Magnetization steps of spins 1/2 on a 13-site fragment of the face-centred cubic lattice

All 13 sites have spin s = 1/2. H = Σ J Sᵢ·Sⱼ over 18 bonds:
J = 1 on 1–3, 1–4, 2–3, 2–4, 3–4, 4–6, 4–9, 5–7, 5–8, 5–10, 6–9, 7–9, 8–10, 10–11, 10–12, 10–13, 11–12, 11–13
Bound the lowest energy E(S) of each total spin. With M the total Sᶻ, which M are provably the ground state's in H − hM?

Bounds on E(S) are rounded outwards (lower ones down, upper ones up), and the largest ε is rounded up. Gaps, steps and percentages come from the printed numbers.

The polarized state has E(13/2) = 18×0.25 = 4.5. A magnon Σ uᵢS⁻ᵢ lowers this by ε if εuᵢ = Σⱼ J sⱼ(uᵢ − uⱼ). Here Σⱼ J sⱼ is 1 on {1,2,6,7,8,12,13}, 1.5 on {3,5,9,11} and 2.5 on {4,10}, which leads to ε(ε − 1)²(ε − 2)²(ε⁴ − (11/2)ε³ + (35/4)ε² − (31/8)ε + 3/16)(ε⁴ − (13/2)ε³ + (55/4)ε² − (85/8)ε + 39/16) = 0. The largest ε is the top root of ε⁴ − (13/2)ε³ + (55/4)ε² − (85/8)ε + 39/16, just under 3.0395. Magnons are bosons whose hard cores and SᶻSᶻ repulsion (J > 0) only raise the energy, so E(13/2 − k) ≥ 4.5 − 3.0395k, and ε is the saturation field.

For S = 9/2, split H − (611/183)M into solvable pieces, whose minima add up to a lower bound. S(A) sums the spins on the sites A, and a ⊗ b → c gives the sizes of two spins and of their sum. M′ is a piece's own M:
  (16/61) S₁·S₃ − (16/61)M′ is least at 1/2 ⊗ 1/2 → 0: (16/61)×(−3/4) − (16/61)×0 = −12/61; likewise S₂·S₃, S₁₁·S₁₂ and S₁₁·S₁₃
  (1/3) S₅·S₇ − (1/3)M′ is least at 1/2 ⊗ 1/2 → 0: (1/3)×(−3/4) − (1/3)×0 = −1/4; likewise S₇·S₉
  (34/61) S₃·S(1,2) − (51/61)M′ is least at 1/2 ⊗ 1 → 1/2: (34/61)×(−1) − (51/61)×(1/2) = −119/122; likewise S₁₁·S(12,13)
  (29/183) S₄·S(1,3,9) − (58/183)M′ is least at 1/2 ⊗ 3/2 → 1: (29/183)×(−5/4) − (58/183)×1 = −377/732; likewise S₄·S(2,3,9), S₁₀·S(5,11,12) and S₁₀·S(5,11,13)
  (1/183) S₄·S(3,6,9) − (2/183)M′ is least at 1/2 ⊗ 3/2 → 1: (1/183)×(−5/4) − (2/183)×1 = −13/732; likewise S₁₀·S(5,8,11)
  (58/183) S₄·S(1,2,3,6) − (145/183)M′ is least at 1/2 ⊗ 2 → 3/2: (58/183)×(−3/2) − (145/183)×(3/2) = −203/122; likewise S₁₀·S(8,11,12,13)
  (21/61) S₄·S(1,2,6,9) − (105/122)M′ is least at 1/2 ⊗ 2 → 3/2: (21/61)×(−3/2) − (105/122)×(3/2) = −441/244; likewise S₁₀·S(5,8,12,13)
  (2/3) S₅·S(7,8) − M′ is least at 1/2 ⊗ 1 → 1/2: (2/3)×(−1) − 1×(1/2) = −7/6; likewise S₉·S(6,7)
  (11/122) S(1,3,4)² − (33/122)M′ is least at spin 1/2: (11/122)×(3/4) − (33/122)×(1/2) = −33/488; likewise S(2,3,4)², S(10,11,12)² and S(10,11,13)²
  (1/6) S(4,6,9)² − (1/2)M′ is least at spin 1/2: (1/6)×(3/4) − (1/2)×(1/2) = −1/8; likewise S(5,8,10)²
Bonds in several pieces get their full J: 34/61 + 16/61 + 11/61 = 1 on 1–3; 21/61 + 58/183 + 11/61 + 29/183 = 1 on 1–4; 58/183 + 2×11/61 + 2×29/183 + 1/183 = 1 on 3–4; 21/61 + 1/3 + 58/183 + 1/183 = 1 on 4–6; 21/61 + 1/3 + 2×29/183 + 1/183 = 1 on 4–9; 2/3 + 1/3 = 1 on 5–7, 5–8 (and bonds equivalent by symmetry). The pieces' fields total 105/122 + 51/61 + 145/183 + 58/183 + 33/122 + 16/61 = 611/183 on 1, 2, 12, 13; 51/61 + 145/183 + 2×58/183 + 2×33/122 + 2×16/61 + 2/183 = 611/183 on 3, 11; 105/122 + 145/183 + 1/2 + 2×58/183 + 2×33/122 + 2/183 = 611/183 on 4, 10; 1 + 105/122 + 1/2 + 1/3 + 2×58/183 + 2/183 = 611/183 on 5, 9; 1 + 105/122 + 145/183 + 1/2 + 2/183 = 193/61 on 6, 8; 2×1 + 2×1/3 = 8/3 on 7. The field missing on single spins costs at most 2×(32/183)×(1/2) + (41/61)×(1/2) = 187/366. Subtract the squares' s(s+1) terms, 381/244. The sum is −4×12/61 − 2×1/4 − 2×119/122 − 4×377/732 − 2×13/732 − 2×203/122 − 2×441/244 − 2×7/6 − 4×33/488 − 2×1/8 − 187/366 − 381/244 = −3148/183, so at M = S, E(S) ≥ −3148/183 + (611/183)S.

A moment bound minimizes ⟨H⟩ requiring only ⟨O†O⟩ ≥ 0 for spin polynomials O of a given degree (at degree 3, scalars and vectors on connected sites), and that S² acts as S(S+1) in the moments used. From degree 2 it also uses two facts about a sector's lowest state: ⟨[H, Sᵢ·Sⱼ×Sₖ]⟩ = 0, and ⟨[O, [H, O]]⟩ ≥ 0 for O = Σ c Sᵢ·Sⱼ. At S = 9/2 the sizes are 31 (<0.1 s), 633 (1 s) and 1306 (3 s) moments. Certified bounds on E(S), with the pieces retuned for each S:
S | multiplets | magnons ≥ | pieces ≥ | degree 1 ≥ | degree 2 ≥ | degree 3 ≥ | trial ≤
11/2 | 12 | 1.460 | 1.161 | −5.064 | 1.454 | 1.460 | 1.461
9/2 | 65 | −1.579 | −2.178 | −6.350 | −1.562 | −1.561 | −1.560
7/2 | 208 | −4.619 | −4.358 | −7.298 | −3.099 | −3.062 | −3.056
5/2 | 429 | −7.658 | −5.473 | −7.919 | −4.203 | −4.089 | −4.047
3/2 | 572 | −10.698 | −5.910 | −8.221 | −5.097 | −5.042 | −5.037
1/2 | 429 | −13.737 | −6.000 | −8.251 | −5.571 | −5.564 | −5.563

Relative to the spectrum's width, about 4.5 + 5.563 = 10.063, the worst gaps to the trial energies are 81% for magnons (at S = 1/2), 14% for pieces (at S = 5/2), 65% for degree 1 (at S = 11/2), 1.6% for degree 2 (at S = 5/2) and 0.42% for degree 3 (at S = 5/2).

M = S is lowest wherever its trial energy − hS is below the lower bound − hS′ of every other spin S′. That proves these steps below saturation:
  M = 1/2 between h = 0 and −5.042 + 5.563 = 0.521
  M = 3/2 between h = −5.037 + 5.564 = 0.527 and −4.089 + 5.037 = 0.948
  M = 7/2 between h = −3.056 + 4.089 = 1.033 and −1.561 + 3.056 = 1.495
  M = 9/2 between h = −1.56 + 3.062 = 1.502 and 1.46 + 1.56 = 3.02
  M = 11/2 between h = 1.461 + 1.561 = 3.022 and 4.5 − 1.461 = 3.039
The widest of these, at 9/13 of the full M, spans 50% of the saturation field. The table leaves M = 5/2 undecided.